Using the spin of an open shell in a 2-RDM bound: 3 electrons in 5 orbitals of Ni(OH)₂⁻

Ni(OH)₂⁻, linear at the metal. It lies in the yz plane. We keep 3 electrons in 5 localized ROHF/def2-SVP orbitals of the doublet, and freeze the other 44. Filled in the mean field: 1 = dxy(Ni). Half filled: 2 = sd(Ni). Empty: 3 = sd′(Ni), 4 = outer dxy(Ni), 5 = outer sd(Ni). Outer orbitals lie beyond the valence shells.

H = Σ h_pq E_pq + ½ Σ (pq|rs)(E_pq E_rs − δ_qr E_ps), where E_pq = a_p†a_q + b_p†b_q, and a and b annihilate up and down electrons. Our bounds are for this finite model, defined by these rounded integrals, with h_pq = h_qp, (pq|rs) = (qp|rs) = (rs|pq) and all others zero. All energies are in millihartree.
h11 = −1855, h22 = −1088, h33 = −1165, h44 = 146, h55 = 322, h14 = 332, h23 = 543, h25 = 346, h35 = −447
(11|11) = 1017, (11|22) = 538, (11|33) = 710, (11|44) = 671, (11|55) = 620, (22|22) = 376, (22|33) = 438, (22|44) = 419, (22|55) = 398, (33|33) = 579, (33|44) = 512, (33|55) = 516, (44|44) = 538, (44|55) = 480, (55|55) = 488
(12|12) = 11, (13|13) = 18, (14|14) = 139, (15|15) = 13, (23|23) = 117, (24|24) = 10, (25|25) = 57, (34|34) = 10, (35|35) = 102, (45|45) = 20
(11|14) = −251, (11|23) = −276, (11|25) = −177, (11|35) = 182, (22|14) = −82, (22|23) = −120, (22|25) = −76, (22|35) = 74, (33|14) = −145, (33|23) = −194, (33|25) = −126, (33|35) = 106, (44|14) = −97, (44|23) = −146, (44|25) = −93, (44|35) = 72, (55|14) = −103, (55|23) = −156, (55|25) = −100, (55|35) = 69
(12|13) = −10, (12|15) = −8, (12|24) = −2, (12|34) = 6, (12|45) = 5, (13|15) = 5, (13|24) = 8, (13|34) = −1, (13|45) = −14, (14|23) = 98, (14|25) = 73, (14|35) = −97, (15|24) = 3, (15|34) = −10, (15|45) = 2, (23|25) = 74, (23|35) = −84, (24|34) = 2, (24|45) = −9, (25|35) = −63, (34|45) = −5

How cheaply can we narrow the window on the energy E of the lowest doublet, and how much comes from its spin alone? The variational 2-RDM (two-electron reduced density matrix) lower bound, or bootstrap, is a semidefinite program. Its unknowns are the one- and two-body moments (expectation values), and it minimizes ⟨H⟩ under conditions that the true state meets. The moments that it finds, the minimizer, need not be those of any state. They can be taken real, and averaged over spin rotations and the changes of orbitals' signs that leave H unchanged. For an open shell, averaging over rotations makes the program smaller but the bound weaker. We start with the sum rules ⟨N⟩ = 3, ⟨E_pq N⟩ = 3⟨E_pq⟩ and ⟨S²⟩ = ¾, and with ⟨O†O⟩ ≥ 0 for every O that removes two electrons (the P condition), adds two (Q) or moves one (G). Our plan from the start is to take the state with Sz = S in place of the average over rotations. In the first step we compare that with some cheap conditions, and then we set a target for the gap. At each later step we try further conditions, going on to larger ones, up to a limit, if none gains much. We shortlist them by their results, and from that list keep the cheapest that meets the target, or else the cheapest that gains at least two thirds as much as the best.

For orbital 1, say, α1 = a1†a1, β1 = b1†b1, α1′ = 1 − α1, n1 = E11, q1 = n1 − 1, S1 is its spin, and s1 and d1 project on single and double occupation. A configuration lists the number of electrons in each orbital. The upper bound comes from a truncated configuration-interaction (CI) trial state, here CI in the configurations 12000, 11100, 10200, 11001, 10101, 02010, 00210, 01110, 01011, 10002, 00111 and 20010, at −2757.399. Its main configurations, with their weights rounded down, are 12000 76.1%, 11100 19.8%, 10200 1.9%, 11001 1.1%, 10101 0.45%, 02010 0.12%. We build several such states with the help of full CI, which is affordable here, and pick one with a small error. Full CI also guides the search, by showing how much is left to gain. Numbers are computed in floating point unless they are called proved. Proved bounds are rounded outwards. Unproved energies and gains can be off by 1 in their last digit, as we round them so that they add up. Working uses the printed numbers, an expectation value given without working uses the unrounded moments, and a 0 may be a small number rounded.

Step 1. P, Q and G give −2760.425, which leaves a gap of 3.026. We show a few of the moments, rounded, in units of 10⁻⁴. We mostly pick ones that differ a lot from the trial state's, or that a test below depends on.
moment | meaning | trial state | minimizer
n3 | electrons in sd′(Ni) | 2448 | 2406
q1 | excess electrons in dxy(Ni) | −41 | 207
s1 | dxy(Ni) singly occupied | 9959 | 9771
q1n4 | excess electrons in dxy(Ni) times electrons in outer dxy(Ni) | −41 | −57
S1·S3 | spin correlation of dxy(Ni) and sd′(Ni) | 327 | 471
E41E32 | electrons from dxy(Ni) to outer dxy(Ni) and from sd(Ni) to sd′(Ni) | −548 | −686
E41E52 | electrons from dxy(Ni) to outer dxy(Ni) and from sd(Ni) to outer sd(Ni) | −410 | −458
Against the trial state, the minimizer changes the terms of H that move no electrons by −0.78. Among the others, it saves most on moving two electrons from dxy(Ni) and sd(Ni) to sd′(Ni) and outer dxy(Ni) (−2.71).

To find the numbered tests, we scan thousands of simple inequalities and equations at the minimizer, and pick a few that it breaks, favouring short ones with a large estimated gain.

Erdahl's T2 condition is ⟨O†O + OO†⟩ ≥ 0 for any sum O of products of a creator followed by two annihilators. The three-body terms cancel. T2′ extends T2 by letting each of its two squares add its own single annihilators, on any of the same orbitals, to O.
(1) This tests the spins and occupations of dxy(Ni), sd(Ni) and sd′(Ni) with the T2′ operators u = E31a3, v = a2E21 and w = n3a1, writing (u,v) for ⟨u†v + vu†⟩.
(u,u) = ⟨n3 − d3 − 2 S1·S3⟩ = 2406 − 218 − 2(471) = 1246
(v,v) = ⟨½ − ½ q2 + ½ s2 − 2 S1·S2⟩ = 5000 − ½(7149) + ½(2247) − 2(−568) = 3685
(w,w) = ⟨n3 + 2 d3⟩ = 2406 + 2(218) = 2842
(u,v) = ⟨−¼ n3 + ¼ q2n3 + S2·S3⟩ = −¼(2406) + ¼(−547) + (−1394) ≈ −2132
(u,w) = ⟨−½ n3 − d3⟩ = −½(2406) − 218 = −1421
(v,w) = ⟨½ n3 − ½ q2n3⟩ = ½(2406) − ½(−547) = 1476.5
For O = 4u + 2v + w, (O,O) = 16(1246) + 4(3685) + 2842 + 16(−2132) + 8(−1421) + 4(1476.5) = −2056, which is impossible. The trial state gives 1918. Mixing in 2056/3974 ≈ 52% of the trial state would repair it, so alone it can close at most that much of the gap.

(2) X = q1 + n4, the electrons in dxy(Ni) and outer dxy(Ni) less 1, takes integer values, so X² ≥ X.
⟨X⟩ = ⟨q1 + n4⟩ = 207 + 59 = 266
⟨X²⟩ = ⟨1 + n4 − s1 + 2 d4 + 2 q1n4⟩ = 10000 + 59 − 9771 + 2(2) + 2(−57) = 178
⟨½X(X − 1)⟩ = ½(178) − ½(266) = −44, which is impossible. The trial state gives 0.2.

(3) W = S2·S3 − S1·S3 vanishes unless sd′(Ni) has an unpaired electron. If only orbital 2 has one too, W ≥ −¾, and if only 1 has, W ≥ −¼. If both have, W is 0 in the quartet and ±½√3 in the doublets. So, rounding down, W ≥ −⅞ s3.
⟨⅞ s3 + S2·S3 − S1·S3⟩ = ⅞(1969) + (−1394) − 471 ≈ −142, which is impossible. The trial state gives 67.

T1 is like T2, but for products of three annihilators. Braces limit O to some orbitals. Three sets in braces give the orbitals for each of O's three factors. We can ask that a few orbitals have a positive reduced density matrix, with only the electron numbers and spins that the other orbitals can complete. Its higher moments are new unknowns, shared with any other condition on those orbitals.
A condition's cost is its number of Lagrange multipliers: one for an equation or inequality, and r(r + 1)/2 for each spin block with r rows, which makes 1000 for P, Q and G. Its least eigenvalue is that of its matrix at the current minimizer, in the moments' units, with a row for each distinct product of operators. Its gain is the rise in the bound when we add it and solve again. A density matrix has a row for each allowed state. Higher moments are chosen to make the least eigenvalue as large as possible, even where kept conditions share them.
Instead of averaging over rotations, we can take the member |ψ⟩ of the multiplet with Sz = S. Its up and down moments are then separate unknowns, the sum rules say that N↑ − 2, N↓ − 1 and S₊ = Σ a_p†b_p annihilate it, and each block has one change in Sz instead of one spin.
To search for good orbitals for a type of condition, we estimate the gains of many choices, solve with up to three of the most promising, and list the best. Other candidates may just take the orbitals of a numbered test. In all we solve with 12 conditions, and list 9.
condition | cost | least eigenvalue | gain
(2) alone | 1 | – | 0.266
(1) alone | 1 | – | 0.054
density matrix of {1,4} | 14 | −8.7 | 0.266
T1 on {1,2,4} | 37 | −21 | 0.105
T1 on {1}{1,2}{3,4,5} | 51 | −117 | 0.479
density matrix of {1,2,3} | 70 | −17 | 1.634
T2′ on {2,3}†{1}{2,3} | 115 | −112 | 0.118
T2 on {2,3,5}†{1}{2,3,5} | 216 | −154 | 0.924
P, Q and G for Sz = S | 2795 | – | 2.556
Taking Sz = S gains most in this table, but we put a low cap on the others' cost. Adding all of T1 instead would gain 1.731 at a cost of 875. As planned, we take Sz = S from now on, and the gap falls to 0.470. We set a target of 0.15.

Step 2. The unit is now 10⁻⁵.
moment | meaning | trial state | minimizer
q1 | excess electrons in dxy(Ni) | −408 | −209
s1 | dxy(Ni) singly occupied | 99588 | 99327
α1 − β1 | spin density of dxy(Ni) | 98162 | 97927
α2 − β2 | spin density of sd(Ni) | −4571 | −4298
E41E52 | electrons from dxy(Ni) to outer dxy(Ni) and from sd(Ni) to outer sd(Ni) | −4099 | −4450

The negative eigenvalues of the whole T1 matrix, over spin orbitals, add up to −109 in those units, with most weight on products of the orbitals 123 (39%), 125 (15%), 133 (10%) and 234 (10%). Those of T2 add up to −1339, led by 3†23 (10%), 2†13 (6%), 2†23 (6%) and 3†13 (6%).

(4) In a doublet, the spins of sd(Ni) and outer dxy(Ni) are correlated equally along every axis, since S2·S4 − 3 S2z S4z has spin 2, which can't couple ½ to ½.
⟨S2·S4 − 3 S2z S4z⟩ = ⟨−½ α2α4 + ½ β2α4 + ½ α2β4 − a2†b4†b2a4 − ½ β2β4⟩ = −½(246) + ½(204) + ½(5) − (−12) − ½(0) = −6.5, which is impossible.

Spin-resolved P, Q and G count only the part of O|ψ⟩ whose spin equals its Sz = M ≥ 0. With O′ = [S₊, O] and O″ = [S₊, O′], its squared norm is ⟨O†O⟩ − ⟨O′†O′⟩/(2M + 2) + ⟨O″†O″⟩/(2(2M + 2)(2M + 3)). The quadrupole sum rules say that all two-body operators of spin 2 have zero expectation in a doublet.
We solve with 7 conditions, and list 6.
condition | cost | least eigenvalue | gain
T1 on {1,2} | 6 | 235 | 0.000
quadrupole sum rules | 55 | – | 0.038
T2 on {1,4}†{2,3}{2,3} | 116 | −48 | 0.094
spin-resolved P | 380 | 0 | 0.000
spin-resolved Q | 380 | 3.8 | 0.000
spin-resolved G | 1600 | −19 | 0.044
We keep T2 on {1,4}†{2,3}{2,3}, and the gap falls to 0.376.

Step 3.
moment | meaning | trial state | minimizer
q1 | excess electrons in dxy(Ni) | −408 | −279
s1 | dxy(Ni) singly occupied | 99588 | 99399
α1 − β1 | spin density of dxy(Ni) | 98162 | 97966
α2 − β2 | spin density of sd(Ni) | −4571 | −4401
E41E52 | electrons from dxy(Ni) to outer dxy(Ni) and from sd(Ni) to outer sd(Ni) | −4099 | −4455

The negative eigenvalues of T1 add up to −66, led by 123 (23%), 125 (21%), 133 (15%) and 224 (10%). Those of T2 add up to −803, led by 2†13 (8%), 3†23 (7%), 3†24 (5%) and 2†23 (4%).

(5) In a doublet, the spins of dxy(Ni) and outer dxy(Ni) are correlated equally along every axis, since 3 S1z S4z − S1·S4 has spin 2, which can't couple ½ to ½.
⟨3 S1z S4z − S1·S4⟩ = ⟨½ α1α4 − ½ β1α4 − ½ α1β4 + a1†b4†b1a4 + ½ β1β4⟩ = ½(3) − ½(8) − ½(3) + 1 + ½(0) = −3, which is impossible.

We solve with 22 conditions, and list 12. From a long list like this one we also drop some at random, but never the best of all.
condition | cost | least eigenvalue | gain
T1 on {1,2} | 6 | 240 | 0.000
quadrupole sum rules | 55 | – | 0.022
T1 on {1,2,3} | 92 | 57 | 0.000
spin-resolved Q | 380 | 4.4 | 0.000
spin-resolved P | 380 | 0 | 0.000
T2 on {2,3,5}†{3}{1,4} | 384 | −17 | 0.014
T2 on {5}†{1,4}{2,3,5} | 384 | −6.5 | 0.014
T1 on {1,2,3,4} | 620 | −0.31 | 0.000
T2′ on {1,4}†{2,3}{2,5} | 972 | −18 | 0.049
T2 on {2,3}†{1,4}{2,3,5} | 1488 | −22 | 0.076
T2 on {2,3,5}†{1,4}{3,5} | 1488 | −31 | 0.153
spin-resolved G | 1600 | −5.3 | 0.023
We keep T2 on {2,3,5}†{1,4}{3,5}, and the gap falls to 0.223.

Step 4. The unit is now 10⁻⁶.
moment | meaning | trial state | minimizer
d4 | outer dxy(Ni) doubly occupied | 0 | 39
q1 | excess electrons in dxy(Ni) | −4082 | −1795
α1 − β1 | spin density of dxy(Ni) | 981619 | 978624
α2 − β2 | spin density of sd(Ni) | −45714 | −43112
E41E52 | electrons from dxy(Ni) to outer dxy(Ni) and from sd(Ni) to outer sd(Ni) | −40995 | −43603
Against the trial state, the minimizer changes the terms of H that move no electrons by −0.027. Among the others, it saves most on moving two electrons from dxy(Ni) and sd(Ni) to outer dxy(Ni) and outer sd(Ni) (−0.365), then two electrons from dxy(Ni) and sd(Ni) to sd′(Ni) and outer dxy(Ni) (−0.134).

The negative eigenvalues of T1 add up to −609, led by 123 (39%), 125 (17%), 114 (12%) and 122 (10%). Those of T2 add up to −5839, led by 3†23 (7%), 2†24 (6%), 4†23 (5%) and 2†23 (4%).

(6) This tests the amplitude for moving an electron from dxy(Ni) to outer dxy(Ni) with the T2 operators u = b4†a1a4, v = b1†a1a4 and w = b4†a2a3.
(u,u) = ⟨α1α4β4′ + α1′α4′β4⟩ = ⟨β4 + α1α4 − α1β4 − α4β4⟩ = 119 + 22 − 31 − 39 = 71
(v,v) = ⟨α1β1′α4 + α1′β1α4′⟩ = ⟨β1 − α1β1 + α1α4 − β1α4⟩ = 9791 − 2542 + 22 − 49 = 7222
(w,w) = ⟨α2α3β4′ + α2′α3′β4⟩ = ⟨β4 + α2α3 − α2β4 − α3β4⟩ = 119 + 7064 − 67 − 91 = 7025
(u,v) = ⟨b4†b1 − b4†b1α1 − b4†b1α4⟩ = −679 − 16 − (−29) = −666
(u,w) = ⟨a1†a4†a3a2⟩ = −396
(v,w) = 0
For O = 20u + 2v + w, (O,O) = 400(71) + 4(7222) + 7025 + 80(−666) + 40(−396) + 4(0) = −4807, which is impossible. The trial state gives 528.

(7) In a doublet, the spins of sd(Ni) and outer dxy(Ni) are correlated equally along every axis, since 3 S2z S4z − S2·S4 has spin 2, which can't couple ½ to ½.
⟨3 S2z S4z − S2·S4⟩ = ⟨½ α2α4 − ½ β2α4 − ½ α2β4 + a2†b4†b2a4 + ½ β2β4⟩ = ½(2185) − ½(1986) − ½(67) + (−142) + ½(0) = −76, which is impossible.

We solve with 12 conditions, and list 9.
condition | cost | least eigenvalue | gain
(6) with any coefficients | 6 | −13 | 0.003
quadrupole sum rules | 55 | – | 0.059
T2 on {1,2} | 116 | 2445 | 0.000
spin-resolved Q | 380 | 87 | 0.000
spin-resolved P | 380 | 0 | 0.000
T1 on {1,2,3,4} | 620 | −66 | 0.001
T2 on {2,3}†{1,4}{2,3,5} | 1488 | −291 | 0.066
spin-resolved G | 1600 | −136 | 0.035
T2 on {1,2,3,4,5}†{4}{1,2,3} | 2310 | −42 | 0.003
The last addition has raised the gain of the quadrupole sum rules from 0.022 to 0.059. We keep the quadrupole sum rules, and the gap falls to 0.164.

Step 5.
moment | meaning | trial state | minimizer
q1 | excess electrons in dxy(Ni) | −4082 | −1526
s1 | dxy(Ni) singly occupied | 995880 | 992954
α1 − β1 | spin density of dxy(Ni) | 981619 | 978530
α2 − β2 | spin density of sd(Ni) | −45714 | −42477
E41E52 | electrons from dxy(Ni) to outer dxy(Ni) and from sd(Ni) to outer sd(Ni) | −40995 | −43134

The negative eigenvalues of T1 add up to −495, led by 123 (39%), 125 (17%), 114 (14%) and 122 (11%). Those of T2 add up to −4623, led by 3†23 (7%), 2†24 (6%), 4†23 (5%) and 2†13 (4%).

(8) This tests the amplitude for moving a pair from dxy(Ni) to sd(Ni) with the T2 operators u = b2†a1a4, v = b1†a2a4, w = b4†a4a5 and x = b1†a3a4.
(u,u) = ⟨α1β2′α4 + α1′β2α4′⟩ = ⟨β2 − α1β2 + α1α4 − β2α4⟩ = 55
(v,v) = ⟨β1′α2α4 + β1α2′α4′⟩ = ⟨β1 − β1α2 − β1α4 + α2α4⟩ = 2335
(w,w) = ⟨α4β4′α5 + α4′β4α5′⟩ = ⟨β4 − α4β4 + α4α5 − β4α5⟩ = 597
(x,x) = ⟨β1′α3α4 + β1α3′α4′⟩ = ⟨β1 − β1α3 − β1α4 + α3α4⟩ = 4363
(u,v) = ⟨−a2†b2†b1a1⟩ = −287
(u,w) = ⟨a5†b2†b4a1⟩ = −80
(u,x) = ⟨−a3†b2†b1a1⟩ = −330
(v,w) = ⟨a5†b1†b4a2⟩ = 27
(v,x) = ⟨−a3†a2β1 + a3†a2α4⟩ = −250
(w,x) = ⟨a3†b4†b1a5⟩ = −135
For O = 14u + 2v + 2w + x, (O,O) = 196(55) + 4(2335) + 4(597) + 4363 + 56(−287) + 56(−80) + 28(−330) + 8(27) + 4(−250) + 4(−135) = −4245, which is impossible. The trial state gives 3697.

We solve with 11 conditions, and list 9.
condition | cost | least eigenvalue | gain
(8) with any coefficients | 10 | −23 | 0.001
spin-resolved P | 380 | 0 | 0.000
spin-resolved Q | 380 | 73 | 0.000
T1 on {1,2,3,4} | 620 | −45 | 0.001
T2 on {1,2,3,4}†{4}{1,2} | 672 | −6.3 | 0.000
T2 on {2,3,5} | 1422 | −22 | 0.003
T2 on {2,3}†{1,4}{2,3,5} | 1488 | −228 | 0.042
T2 on {1,2,4}†{4}{1,2,3,5} | 1488 | −27 | 0.001
spin-resolved G | 1600 | −17 | 0.013
We keep T2 on {2,3}†{1,4}{2,3,5}, and the gap falls to 0.122.

That meets the target. All three spin-resolved conditions and the quadrupole sum rules, in place of our additions, would leave 0.381. Leaving out each addition in turn would lose 0.000, 0.166, 0.035 and 0.042. So T2 on {1,4}†{2,3}{2,3}, the costliest that the target can spare, could now be dropped, which would save 116 and leave a gap of 0.122. For comparison, P, Q and G for Sz = S would leave 0.175 with all of T1 at a cost of 2660, or 0.056 with all of T2′ at a cost of 36960.

For the conditions that we kept, the Lagrange multipliers write H as a constant plus terms with nonnegative expectation values (a sum-of-squares certificate, too long to print). Rounding them and the trial state, checking in exact arithmetic and rounding the result outwards proves −2757.521 ≤ E ≤ −2757.398.
Evaluating the certificate in the trial state shows where the remaining gap is, rounded so as to add up: 0.037 in P, 0.083 in G and 0.002 in T2 on {2,3,5}†{1,4}{3,5}. The other conditions have under 0.001 each. Full CI gives −2757.455, so 0.056 of the gap is the trial state's own error.